Bounds on the spin states of a dimer of edge-sharing t₂g ions with six electrons

The cluster has six orbitals and six electrons, with model parameters in eV:
- ions A and B: orbitals xz, yz and xy at ε = 0; U = 2.5, J = 0.5
Each atom has Σ εᵢnᵢ + U Σ nᵢ↑nᵢ↓, plus Kanamori's (U − 5J/2)nᵢnⱼ − 2J Sᵢ·Sⱼ + J(c†ᵢ↑c†ᵢ↓cⱼ↓cⱼ↑ + h.c.) for each pair of its orbitals. The hopping −t Σσ (c†ᵢσ cⱼσ + h.c.) has t = 0.4 for A(xy)–B(xy); t = −0.2 for A(xz)–B(yz) and A(yz)–B(xz).

E(S) is this finite model's lowest energy with total spin S, measured from 6 eV, the rounded minimum without hopping. Which spin is lowest, and how much of the Hilbert space does a proof need?

Bounds are rounded outwards (lower ones down, upper ones up, after a tiny safety margin that can shift even round values). Differences and percentages come from the printed numbers, and those marked ≤ are rounded up.

Write n(s) for an atom with n electrons and spin s. The atomic multiplets used below are
- A and B: 0(0) at 0; 1(1/2) at 0; 2(1) at 1; 2(0) at 2 and 3.5; 3(3/2) at 3; 3(1/2) at 4.5 and 5.5; 4(1) at 8.5; 4(0) at 9.5 and 11; 5(1/2) at 15; 6(0) at 22.5

Sort the states of spin S into classes by the multiplet on each atom, merging classes that differ by a symmetry of the bond pattern. If a state's parts have lengths xₖ, then ⟨H⟩ ≥ Σ fₖxₖ² − 2Σ τₖₗxₖxₗ, where fₖ is class k's atomic energy and τₖₗ, for l < k, is the norm of the hopping between two classes. So this comparison matrix's lowest eigenvalue bounds E(S) from below. H also conserves the parity of the electron count in each of {A(xz), B(yz)}, {A(yz), B(xz)} and {A(xy), B(xy)}, so each parity sector can have its own matrix, and E(S) is at least the least of their bounds. Numerically a lowest state lies in (even, even, even) for S = 0 and 3. There the matrix has 11 classes for S = 0 and one class for S = 3.

class | A B | f | τ to earlier rows, S = 0 | τ to earlier rows, S = 3 | x² at the bound, S = 0 | true weight
1 | 3(3/2) 3(3/2) | 0 | – | – | 0.942 | 0.947
2 | 3(1/2) 3(1/2) | 3 | – | no such state | 0.003 | 0.002
3 | 4(1) 2(1) | 3.5 | 0.800 to 1, 0.619 to 2 | no such state | 0.053 | 0.050
4 | 3(1/2) 3(1/2) | 4 | 0.600 to 3 | no such state | 0.001 | <10⁻⁵
5 | 3(1/2) 3(1/2) | 5 | 0.473 to 3 | no such state | 0.0005 | 0.0004
6 | 4(0) 2(0) | 5.5 | 0.883 to 2, 0.575 to 4, 0.357 to 5 | no such state | 0.0002 | 0.00006
7 | 4(0) 2(0) | 9.5 + 3.5 − 6 = 7 | 0.490 to 4, 0.400 to 5 | no such state | 0.00002 | <10⁻⁵
8 | 4(0) 2(0) | 11 + 2 − 6 = 7 | 0.490 to 4, 0.400 to 5 | no such state | 0.00002 | <10⁻⁵
9 | 4(0) 2(0) | 8.5 | 0.653 to 5 | no such state | <10⁻⁵ | <10⁻⁵
10 | 5(1/2) 1(1/2) | 9 | 0.669 to 3, 0.505 to 6, 0.283 to 7, 0.283 to 8, 0.231 to 9 | no such state | 0.0003 | 0.0002
11 | 6(0) 0(0) | 16.5 | 0.693 to 10 | no such state | <10⁻⁵ | <10⁻⁵

With their entries unrounded, the matrices' lowest eigenvalues are at least −0.1902 and −0.0001. Next, keep all states below a cut in f. Alone they give an upper bound. Keeping their coupling to the rest, whose own block is replaced by floors from its comparison matrix, gives a lower bound. For S = 0 the cuts keep 1, 1, 133 and 173 of 175 states. The last row is a verified diagonalization, and the others took 0.4 s in all.

method | E(0) | E(1) | E(2) | E(3)
classes by charge alone | ≥ −0.448 | ≥ −0.293 | ≥ −0.175 | ≥ −0.001
classes by multiplet | ≥ −0.191 | ≥ −0.164 | ≥ −0.102 | ≥ −0.001
classes by multiplet and parity | ≥ −0.191 | ≥ −0.161 | ≥ −0.098 | ≥ −0.001
cut at 1 eV | [−0.191, 0.001] | [−0.161, 0.001] | [−0.098, 0.001] | [−0.001, 0.001]
cut at 3 eV | [−0.191, 0.001] | [−0.161, 0.001] | [−0.092, 0.001] | [−0.001, 0.001]
cut at 6 eV | [−0.185, −0.181] | [−0.153, −0.151] | [−0.092, −0.091] | [−0.001, 0.001]
cut at 10 eV | [−0.184, −0.183] | [−0.153, −0.152] | [−0.092, −0.091] | [−0.001, 0.001]
all states | [−0.1838, −0.1837] | [−0.1530, −0.1529] | [−0.0919, −0.0918] | [−0.0001, 0.0001]

For S = 0 the multiplet bound in the sector shown misses the last row's upper end by 0.0065 eV, or 3.5% of |E(0)|, which measures the gain from hopping. Making the true state's couplings between classes all negative changes nothing, so the slack comes from its parts not attaining the norms and floors. The ground state is a singlet, and the triplet is 30.7 to 30.9 meV higher. Given its upper bound, the rows down to classes by multiplet already exclude the other spins shown. Successive intervals from S = 0 are in the ratio 1 : 1.98 : 2.98, where a Heisenberg coupling gives 1 : 2 : 3 and pure double exchange gives equal ones.

With every hopping scaled, the bound by multiplet and parity and a numerical eigenvector give these brackets.

factor | E(0) | E(1) | E(2) | E(3) | width/|E(0)|
0.25 | [−0.01146, −0.01143] | [−0.00956, −0.00952] | [−0.00574, −0.00571] | [−0.00001, 0.00001] | ≤0.27%
0.5 | [−0.04615, −0.04577] | [−0.03855, −0.03814] | [−0.02323, −0.02288] | [−0.00001, 0.00001] | 0.83%
1.5 | [−0.451, −0.415] | [−0.386, −0.344] | [−0.232, −0.207] | [−0.00001, 0.00001] | 8.7%
2 | [−0.857, −0.739] | [−0.750, −0.609] | [−0.435, −0.370] | [−0.00001, 0.00001] | 16%